Bounding an observable with 2-RDM conditions: one Al–C σ bond and two C–N π bonds of the molecule N#[C][AlH][NH2] with its C–Al bond stretched to 3.45 Å

The molecule CH₃AlN₂ (SMILES N#[C][AlH][NH2], with its heavy atoms numbered from the left), with its C–Al bond stretched from 1.98 to 3.45 Å. It lies in the xy plane. Bond lengths in Å: N1–C 1.15. We keep 6 electrons in 6 atom-centred combinations of RHF/6-31G orbitals, and freeze the other 30. They are 1 = sp(C→Al), 2 = p(Al→C), 3 = pz(N1), 4 = pz(C), 5 = p(N1), 6 = p(C).

H = Σ h_pq E_pq + ½ Σ (pq|rs)(E_pq E_rs − δ_qr E_ps), where E_pq = a_p†a_q + b_p†b_q, and a and b annihilate up and down electrons. Our bounds are for this finite model, defined by these rounded integrals, with h_pq = h_qp, (pq|rs) = (qp|rs) = (rs|pq) and all others zero. All energies are in millihartree.
h11 = −2454, h22 = −1038, h33 = −2324, h44 = −2403, h55 = −2324, h66 = −2402, h12 = −136, h25 = 1, h26 = 1, h34 = −153, h56 = −153
(11|11) = 622, (11|22) = 219, (11|33) = 295, (11|44) = 545, (11|55) = 295, (11|66) = 545, (22|22) = 326, (22|33) = 135, (22|44) = 185, (22|55) = 135, (22|66) = 185, (33|33) = 743, (33|44) = 369, (33|55) = 667, (33|66) = 360, (44|44) = 623, (44|55) = 360, (44|66) = 558, (55|55) = 743, (55|66) = 369, (66|66) = 623
(12|12) = 6, (13|13) = 2, (14|14) = 83, (15|15) = 2, (16|16) = 83, (24|24) = 1, (26|26) = 1, (34|34) = 6, (35|35) = 38, (36|36) = 1, (45|45) = 1, (46|46) = 33, (56|56) = 6
(11|12) = 11, (11|34) = −17, (11|56) = −17, (22|12) = −3, (22|34) = −3, (22|56) = −3, (33|12) = 6, (33|25) = −1, (33|34) = −17, (33|56) = −15, (44|12) = 9, (44|34) = −10, (44|56) = −10, (55|12) = 6, (55|25) = −1, (55|34) = −15, (55|56) = −17, (66|12) = 9, (66|16) = 1, (66|34) = −10, (66|56) = −10
(13|14) = −8, (14|23) = 1, (14|24) = 4, (15|16) = −8, (16|25) = 1, (16|26) = 4, (34|56) = 4, (35|36) = −1, (35|45) = −1, (35|46) = 5, (36|45) = 1

We want two-sided bounds on A = E21, the bond order between sp(C→Al) and p(Al→C), in the lowest singlet. Which conditions matter for it? The variational 2-RDM (two-electron reduced density matrix) lower bound, or bootstrap, is a semidefinite program. Its unknowns are the one- and two-body moments (expectation values), and it minimizes ⟨H⟩ under conditions that the true state meets. The moments that it finds, the minimizer, need not be those of any state. They can be taken real, and averaged over spin rotations and the changes of orbitals' signs that leave H unchanged. We start with the sum rules ⟨N⟩ = 6, ⟨E_pq N⟩ = 6⟨E_pq⟩ and ⟨S²⟩ = 0, and with ⟨O†O⟩ ≥ 0 for every O that removes two electrons (the P condition), adds two (Q) or moves one (G). To bound A, we minimize ⟨A⟩ or ⟨−A⟩ instead, with the ceiling ⟨H⟩ ≤ −8648.31, which is just above the energy of the trial state. At each step we try further conditions, going on to larger ones, up to a limit, if none gains much. We shortlist them by their results, and from that list keep the cheapest that narrows the range at least half as much as the best. Tables also give the gain in the energy bound.

For orbital 1, say, α1 = a1†a1, β1 = b1†b1, α1′ = 1 − α1, n1 = E11, m1 = 2 − n1, q1 = n1 − 1, S1 is its spin, and z1, s1 and d1 project on zero, single and double occupation. A configuration lists the number of electrons in each orbital. We compare with a trial state, here the lowest singlet eigenvector, at −8648.319. Its main configurations, with their weights rounded down, are 201111 24.6%, 111111 14.7%, 201120 10.5%, 202011 10.5%, 111120 4.2%, 112011 4.2%. Numbers are computed in floating point unless they are called proved. Proved bounds are rounded outwards. Unproved energies and gains can be off by 1 in their last digit, as we round them so that they add up. Working uses the printed numbers, an expectation value given without working uses the unrounded moments, and a 0 may be a small number rounded.

The trial state has ⟨A⟩ = 0.7445. Adding λA to H, made Hermitian, would change its energy by λ⟨A⟩ − ½χλ² to second order, with χ = 0.999 per hartree. So actual states with a small extra energy g can shift ⟨A⟩ by about √(2χg). P, Q and G bound the energy by −8658.662, which is g = 10.352 below the ceiling, and that suggests a range of ±0.1438. Diagonalizing H + λA for all λ shows that actual singlet states within that g shift it by −0.1736 and +0.1196 at most.

Step 1. The range is 0.5557 to 0.8536, a width of 0.2979. We always look at the end that is further from the trial state's value. Here that is the lower end, the minimizer of ⟨A⟩. We show a few of the moments, rounded, in units of 10⁻⁴. We mostly pick ones that differ a lot from the trial state's, or that A or a test below depends on.
moment | meaning | trial state | minimizer
d2 | p(Al→C) doubly occupied | 118 | 15
m1 | holes in sp(C→Al) | 3750 | 2397
n2 | electrons in p(Al→C) | 3699 | 2397
S1·S2 | spin correlation of sp(C→Al) and p(Al→C) | −2544 | −1544
E21 | an electron from sp(C→Al) to p(Al→C) | 7445 | 5557
E61² | a pair from sp(C→Al) to p(C) | −289 | −938
E21m1 | an electron from sp(C→Al) to p(Al→C), times holes in sp(C→Al) | 892 | 195
Against the trial state, the minimizer changes the terms of H that move no electrons by −29.62. Among the others, it saves most on moving a pair from sp(C→Al) to p(C) (−5.38), then a pair from sp(C→Al) to pz(C) (−5.37).

In the first two steps we search separately for broken equations ⟨[H, E_pq]⟩ = 0, and may reserve a numbered test for one of them, even if other kinds of test promise more. To find the other numbered tests, we scan thousands of simple inequalities at the minimizer, and pick a few that it breaks, favouring short ones with a large estimated gain. For contrast, we sometimes add one that it meets.

(1) An eigenstate's energy doesn't change to first order when sp(C→Al) is rotated into p(Al→C), so ⟨[H, E21]⟩ = 0. We write out the commutator's largest terms, with the moments as plain numbers, and add the others last.
⟨[H, E21]⟩ = ⟨−198 + 96 n2 + 88 m1 − 360 E21q6 − 360 E21q4 − 82 E41E24 − 82 E61E26 + …⟩ = −198 + 96(0.2397) + 88(0.2397) − 360(−0.0512) − 360(−0.0498) − 82(−0.2) − 82(−0.1994) + 6.19 ≈ −78.59, which is impossible.

(2) X = α2 + β2 − β1′ takes integer values, so X(X − 1) ≥ 0.
⟨½X(X − 1)⟩ = ⟨β1′ − β1′α2 − β1′β2 + α2β2⟩ = 1199 − 130 − 1159 + 15 = −75, which is impossible. The trial state gives 25.8.

(3) X = 2 n2 − m1 takes integer values, so X² ≥ X.
⟨X⟩ = ⟨2 n2 − m1⟩ = 2(2397) − 2397 = 2397
⟨X²⟩ = ⟨m1 + 4 n2 + 2 z1 + 8 d2 − 4 m1n2⟩ = 2397 + 4(2397) + 2(200) + 8(15) − 4(2578) = 2193
⟨½X(X − 1)⟩ = ½(2193) − ½(2397) = −102, which is impossible. The trial state gives 195.

Erdahl's T1 condition is ⟨O†O + OO†⟩ ≥ 0 for any sum O of products of three annihilators. The three-body terms cancel. T2 is like T1, but for products of a creator followed by two annihilators. Braces limit O to some orbitals. Three sets in braces give the orbitals for each of O's three factors. Doublet or quartet limits O to that spin. We can ask that a few orbitals have a positive reduced density matrix, with only the electron numbers and spins that the other orbitals can complete. Its higher moments are new unknowns, shared with any other condition on those orbitals. The Brillouin conditions are ⟨[H, E_pq]⟩ = 0, which holds in any eigenstate.
A condition's cost is its number of Lagrange multipliers: one for an equation or inequality, and r(r + 1)/2 for each spin block with r rows, which makes 2034 for P, Q and G.
To search for good orbitals for a type of condition, we estimate the gains of many choices for the end that we look at, solve with up to three of the most promising, and list the best for that end. Other candidates may just take the orbitals of a numbered test. In all we solve with 14 conditions, and list 8.
condition | cost | energy gain | least ⟨A⟩ | greatest ⟨A⟩ | width
(1) alone | 1 | 0.000 | 0.6420 | 0.7793 | 0.1373
(3) alone | 1 | 0.000 | 0.5597 | 0.8536 | 0.2939
Brillouin conditions | 15 | 0.000 | 0.6455 | 0.7671 | 0.1216
(2) for every choice of orbitals | 30 | 0.802 | 0.5701 | 0.8525 | 0.2824
(3) for every choice of orbitals | 30 | 0.000 | 0.5597 | 0.8536 | 0.2939
quartet T2 on {1,2,3} | 45 | 0.344 | 0.5617 | 0.8525 | 0.2908
density matrix of {1,2,4} | 105 | 1.927 | 0.5848 | 0.8469 | 0.2621
T1 on {2,3}{1,3,4}{2,3,4} | 146 | 2.354 | 0.5890 | 0.8470 | 0.2580
The Brillouin conditions close 0% of the energy gap, but 59% of the range. We keep (1) alone.

Step 2. We look at the lower end, the minimizer of ⟨A⟩.
moment | meaning | trial state | minimizer
z1 | sp(C→Al) empty | 143 | 390
m1n2 | holes in sp(C→Al) times electrons in p(Al→C) | 3933 | 4267
S1·S4 | spin correlation of sp(C→Al) and pz(C) | 202 | 421
E21 | an electron from sp(C→Al) to p(Al→C) | 7445 | 6420
E61² | a pair from sp(C→Al) to p(C) | −289 | −1019

(4) W = 5 S1·S2 − 3 S1·S6 vanishes unless sp(C→Al) has an unpaired electron. If only orbital 2 has one too, W ≥ −15/4, and if only 6 has, W ≥ −¾. If both have, W is ½ in the quartet and −4 or 3 in the doublets. So W ≥ −4 s1.
⟨4 s1 + 5 S1·S2 − 3 S1·S6⟩ = 4(2950) + 5(−2308) − 3(420) = −1000, which is impossible. The trial state gives 529.

(5) This tests the amplitude for moving two electrons from sp(C→Al) and p(Al→C) to p(N1) with the T1 operators u = a1a2b2 and v = a2a5b5, writing (u,v) for ⟨u†v + vu†⟩.
(u,u) = ⟨α1α2β2 + α1′α2′β2′⟩ = ⟨α1′ − α1′α2 − α1′β2 + α2β2⟩ = 1865 − 1836 − 298 + 141 = −128, which is already impossible
(v,v) = ⟨α2α5β5 + α2′α5′β5′⟩ = ⟨1 − α2 − α5 − β5 + α2α5 + α2β5 + α5β5⟩ = 10000 − 1902 − 5631 − 5631 + 1097 + 910 + 2490 = 1333
(u,v) = ⟨−a5†b5†b2a1⟩ = 232
For O = 9u − v, (O,O) = 81(−128) + 1333 − 18(232) = −13211, which is impossible. The trial state gives 2645.

(6) The spin of sp(C→Al) can't pair fully with p(Al→C) and pz(N1) at once. They have spin j ≤ 1, and its product with a spin ½ is at least −(j + 1)/2. So S1·(S2 + S3) ≥ −s1.
⟨s1 + S1·S2 + S1·S3⟩ = 2950 + (−2308) + (−373) = 269, so it holds. The trial state gives 691.

T2′ extends T2 by letting each of its two squares add its own single annihilators, on any of the same orbitals, to O. A triangle inequality says that the probabilities of an occupation pattern on three spin orbitals and of its opposite have a nonnegative sum.
We solve with 14 conditions, and list 8.
condition | cost | energy gain | least ⟨A⟩ | greatest ⟨A⟩ | width
(4) alone | 1 | 0.000 | 0.6459 | 0.7793 | 0.1334
Brillouin conditions | 15 | 0.000 | 0.6455 | 0.7671 | 0.1216
density matrix of {1,2} | 15 | 0.830 | 0.6590 | 0.7793 | 0.1203
T1 on {2}{1,5}{2,5} | 16 | 1.146 | 0.6580 | 0.7785 | 0.1205
T1 on {2}{1,2,5}{2,5,6} | 61 | 1.303 | 0.6626 | 0.7774 | 0.1148
density matrix of {1,2,6} | 105 | 1.935 | 0.6703 | 0.7765 | 0.1062
T2′ on {1,3,4}†{2}{1,4} | 231 | 0.245 | 0.6504 | 0.7780 | 0.1276
all triangle inequalities | 440 | 0.802 | 0.6561 | 0.7793 | 0.1232
The Brillouin conditions close 0% of the energy gap, and 11% of the range. We keep the density matrix of {1,2}.

Step 3. We look at the lower end, the minimizer of ⟨A⟩.
moment | meaning | trial state | minimizer
z1 | sp(C→Al) empty | 143 | 304
S1·S4 | spin correlation of sp(C→Al) and pz(C) | 202 | 435
E21 | an electron from sp(C→Al) to p(Al→C) | 7445 | 6590
E61² | a pair from sp(C→Al) to p(C) | −289 | −828
E51E61 | electrons from sp(C→Al) to p(N1) and from sp(C→Al) to p(C) | 308 | 962

(7) This tests the amplitude for moving an electron from p(N1) to p(C) with the T1 operators u = a5b5a6, v = a1b1a5 and w = a1b1a6.
(u,u) = ⟨α5β5α6 + α5′β5′α6′⟩ = ⟨1 − α5 − β5 − α6 + α5β5 + α5α6 + β5α6⟩ = 3
(v,v) = ⟨α1β1α5 + α1′β1′α5′⟩ = ⟨α5 + α1′β1′ − α1′α5 − β1′α5⟩ = 3960
(w,w) = ⟨α1β1α6 + α1′β1′α6′⟩ = ⟨α6 + α1′β1′ − α1′α6 − β1′α6⟩ = 2821
(u,v) = ⟨−a6†b5†b1a1⟩ = −481
(u,w) = ⟨a5†b5†b1a1⟩ = −223
(v,w) = ⟨a6†a5 − a6†a5α1′ − a6†a5β1′⟩ = 3228
For O = 3u + v − w, (O,O) = 9(3) + 3960 + 2821 + 6(−481) − 6(−223) − 2(3228) = −1196, which is impossible. The trial state gives 477.

(8) W = 5 S1·S2 − 3 S1·S4 vanishes unless sp(C→Al) has an unpaired electron. If only orbital 2 has one too, W ≥ −15/4, and if only 4 has, W ≥ −¾. If both have, W is ½ in the quartet and −4 or 3 in the doublets. So W ≥ −4 s1.
⟨4 s1 + 5 S1·S2 − 3 S1·S4⟩ = 4(3146) + 5(−2355) − 3(435) = −496, which is impossible. The trial state gives 528.

We solve with 27 conditions, and list 10. From a long list like this one we also drop some at random, but never the best of all for that end.
condition | cost | energy gain | least ⟨A⟩ | greatest ⟨A⟩ | width
(8) alone | 1 | 0.000 | 0.6604 | 0.7793 | 0.1189
Brillouin conditions | 15 | 0.000 | 0.6626 | 0.7671 | 0.1045
density matrix of {1,5,6} | 105 | 0.906 | 0.6719 | 0.7784 | 0.1065
(7) for every choice of orbitals | 120 | 0.898 | 0.6690 | 0.7793 | 0.1103
(8) for every choice of orbitals | 120 | 0.000 | 0.6636 | 0.7793 | 0.1157
quartet T2 on {1,2,3,4} | 300 | 1.464 | 0.6750 | 0.7755 | 0.1005
T2′ on {1,2}†{1,2}{3,4} | 336 | 0.600 | 0.6647 | 0.7755 | 0.1108
quartet T2 on {1,3,4,6}†{1,4,5,6}{2,4,5,6} | 820 | 1.257 | 0.6736 | 0.7760 | 0.1024
T1 on {1,3,4,5,6} | 875 | 2.630 | 0.6902 | 0.7764 | 0.0862
T2′ on {1,3,4}†{3,4}{1,2,4} | 981 | 1.420 | 0.6729 | 0.7772 | 0.1043
We keep quartet T2 on {1,2,3,4}.

Step 4. We look at the lower end, the minimizer of ⟨A⟩.
moment | meaning | trial state | minimizer
q6 | excess electrons in p(C) | −978 | −1294
S1·S6 | spin correlation of sp(C→Al) and p(C) | 202 | 409
S2·S6 | spin correlation of p(Al→C) and p(C) | −228 | −457
E21 | an electron from sp(C→Al) to p(Al→C) | 7445 | 6750
E61² | a pair from sp(C→Al) to p(C) | −289 | −860

(9) This tests the amplitude for moving two electrons from sp(C→Al) and p(Al→C) to p(N1) with the T2 operators u = b2†a5a6, v = b2†a3a4 and w = b5†a1a6.
(u,u) = ⟨β2′α5α6 + β2α5′α6′⟩ = ⟨β2 − β2α5 − β2α6 + α5α6⟩ = 1825 − 874 − 1024 + 37 = −36, which is already impossible
(v,v) = ⟨β2′α3α4 + β2α3′α4′⟩ = ⟨β2 − β2α3 − β2α4 + α3α4⟩ = 1825 − 893 − 947 + 40 = 25
(w,w) = ⟨α1β5′α6 + α1′β5α6′⟩ = ⟨α6 + α1′β5 − α1′α6 − β5α6⟩ = 4353 + 822 − 771 − 3070 = 1334
(u,v) = ⟨a5†a6†a4a3⟩ = −28
(u,w) = ⟨−a5†b5†b2a1⟩ = 203
(v,w) = 0
For O = 9u + 3v − w, (O,O) = 81(−36) + 9(25) + 1334 + 54(−28) − 18(203) − 6(0) = −6523, which is impossible. The trial state gives 2263.

(10) X = α5 + β5 + α6 + β6 − α1′ − 1 takes integer values, so X(X − 1) ≥ 0.
⟨½X(X − 1)⟩ = ⟨1 + 2 α1′ − α5 − β5 − α6 − β6 − α1′α5 − α1′β5 − α1′α6 − α1′β6 + α5β5 + α5α6 + β5α6 + α5β6 + β5β6 + α6β6⟩ = 10000 + 2(1830) − 5649 − 5649 − 4353 − 4353 − 1098 − 822 − 771 − 1044 + 2536 + 37 + 3070 + 3070 + 37 + 1277 = −52, which is impossible. The trial state gives 24.5.

We solve with 16 conditions, and list 9.
condition | cost | energy gain | least ⟨A⟩ | greatest ⟨A⟩ | width
(10) alone | 1 | 0.014 | 0.6769 | 0.7755 | 0.0986
(9) alone | 1 | 0.208 | 0.6797 | 0.7755 | 0.0958
Brillouin conditions | 15 | 0.001 | 0.6787 | 0.7637 | 0.0850
(10) for every choice of orbitals | 60 | 0.022 | 0.6769 | 0.7755 | 0.0986
doublet T2 on {1,2}†{1,5,6}{1,5,6} | 171 | 0.824 | 0.6808 | 0.7745 | 0.0937
doublet T1 on {1,2,5,6} | 210 | 2.163 | 0.6929 | 0.7725 | 0.0796
T1 on {1,2,5,6} | 220 | 2.163 | 0.6936 | 0.7725 | 0.0789
quartet T2 on {1,2,5,6} | 300 | 1.357 | 0.6915 | 0.7741 | 0.0826
all triangle inequalities | 440 | 0.019 | 0.6769 | 0.7755 | 0.0986
We keep the Brillouin conditions.

Step 5. We look at the lower end, the minimizer of ⟨A⟩.
moment | meaning | trial state | minimizer
S1·S6 | spin correlation of sp(C→Al) and p(C) | 202 | 423
S2·S6 | spin correlation of p(Al→C) and p(C) | −228 | −472
E21 | an electron from sp(C→Al) to p(Al→C) | 7445 | 6787
E61² | a pair from sp(C→Al) to p(C) | −289 | −835
E51E52 | electrons from sp(C→Al) to p(N1) and from p(Al→C) to p(N1) | −102 | −425

(11) This tests the amplitude for moving two electrons from sp(C→Al) and p(Al→C) to p(N1) with the T2 operators u = b2†a5a6 and v = b5†a1a6.
(u,u) = ⟨β2′α5α6 + β2α5′α6′⟩ = ⟨β2 − β2α5 − β2α6 + α5α6⟩ = 1875 − 879 − 1069 + 38 = −35, which is already impossible
(v,v) = ⟨α1β5′α6 + α1′β5α6′⟩ = ⟨α6 + α1′β5 − α1′α6 − β5α6⟩ = 4469 + 828 − 807 − 3095 = 1395
(u,v) = ⟨−a5†b5†b2a1⟩ = 213
For O = 10u − v, (O,O) = 100(−35) + 1395 − 20(213) = −6365, which is impossible. The trial state gives 2975.

We solve with 10 conditions, and list 5.
condition | cost | energy gain | least ⟨A⟩ | greatest ⟨A⟩ | width
(11) alone | 1 | 0.101 | 0.6822 | 0.7637 | 0.0815
quartet T1 | 210 | 0.193 | 0.6831 | 0.7636 | 0.0805
T1 on {1,2,5,6} | 220 | 2.162 | 0.6978 | 0.7617 | 0.0639
doublet T2 on {1,2,5,6}†{5,6}{1,5,6} | 528 | 1.300 | 0.6915 | 0.7626 | 0.0711
T1 on {1,2,4,5,6} | 875 | 2.517 | 0.7001 | 0.7612 | 0.0611
We keep T1 on {1,2,5,6}.

Step 6. We look at the lower end, the minimizer of ⟨A⟩.
moment | meaning | trial state | minimizer
q3q5 | excess electrons in pz(N1) times excess electrons in p(N1) | −938 | −1082
S1·S2 | spin correlation of sp(C→Al) and p(Al→C) | −2544 | −2192
S3·S5 | spin correlation of pz(N1) and p(N1) | 281 | 443
E21 | an electron from sp(C→Al) to p(Al→C) | 7445 | 6978
E41² | a pair from sp(C→Al) to pz(C) | −288 | −729

(12) This tests the amplitude for moving two electrons from pz(N1) and p(N1) to pz(C) and p(C) with the T1 operators u = a3a4b5, v = b3a4a5 and w = a4b4a6.
(u,u) = ⟨α3α4β5 + α3′α4′β5′⟩ = ⟨1 − α3 − α4 − β5 + α3α4 + α3β5 + α4β5⟩ = 23
(v,v) = ⟨β3α4α5 + β3′α4′α5′⟩ = ⟨1 − β3 − α4 − α5 + β3α4 + β3α5 + α4α5⟩ = 2766
(w,w) = ⟨α4β4α6 + α4′β4′α6′⟩ = ⟨1 − α4 − β4 − α6 + α4β4 + α4α6 + β4α6⟩ = 1420
(u,v) = ⟨−a3†b5†b3a5⟩ = 295
(u,w) = ⟨a6†b4†b5a3⟩ = −87
(v,w) = ⟨−a6†b4†b3a5⟩ = −1625
For O = 5u − v − w, (O,O) = 25(23) + 2766 + 1420 − 10(295) − 10(−87) + 2(−1625) = −569, which is impossible. The trial state gives 526.

We solve with 17 conditions, and list 10.
condition | cost | energy gain | least ⟨A⟩ | greatest ⟨A⟩ | width
(12) alone | 1 | 0.000 | 0.6986 | 0.7617 | 0.0631
T1 on {3,4,5,6} | 220 | 0.267 | 0.7006 | 0.7609 | 0.0603
doublet T2 on {3,4}†{5,6}{2,3,4} | 300 | 0.093 | 0.7007 | 0.7617 | 0.0610
density matrices of {1,2,4}, {1,3,4}, {1,5,6} and {3,4,5} | 420 | 0.581 | 0.7058 | 0.7607 | 0.0549
all triangle inequalities | 440 | 0.000 | 0.6978 | 0.7617 | 0.0639
density matrix of {1,3,4,5} | 860 | 2.274 | 0.7133 | 0.7593 | 0.0460
density matrices of {1,2,4,6} and {1,3,4,5} | 1720 | 3.551 | 0.7218 | 0.7563 | 0.0345
quartet T2 on {1,2,3,4,5,6}†{1,4,5,6}{3,4,5,6} | 1830 | 1.422 | 0.7071 | 0.7595 | 0.0524
all of T1 | 2695 | 2.574 | 0.7153 | 0.7579 | 0.0426
T2′ on {1,2,4,6} | 2928 | 1.008 | 0.7053 | 0.7593 | 0.0540
We keep the density matrix of {1,3,4,5}.

For comparison, we add whole conditions to P, Q and G in place of ours.
condition | cost | energy gap | width | width with the Brillouin conditions too
all of T1 | 2695 | 3.312 | 0.1641 | 0.0425
all of T2′ | 30201 | 0.900 | 0.0853 | 0.0178

For the conditions that we kept, the Lagrange multipliers write A and −A as constants plus terms with nonnegative expectation values (sum-of-squares certificates, too long to print). Rounding them and the trial state, checking in exact arithmetic and rounding the result outwards proves 0.7132 ≤ ⟨A⟩ ≤ 0.7593.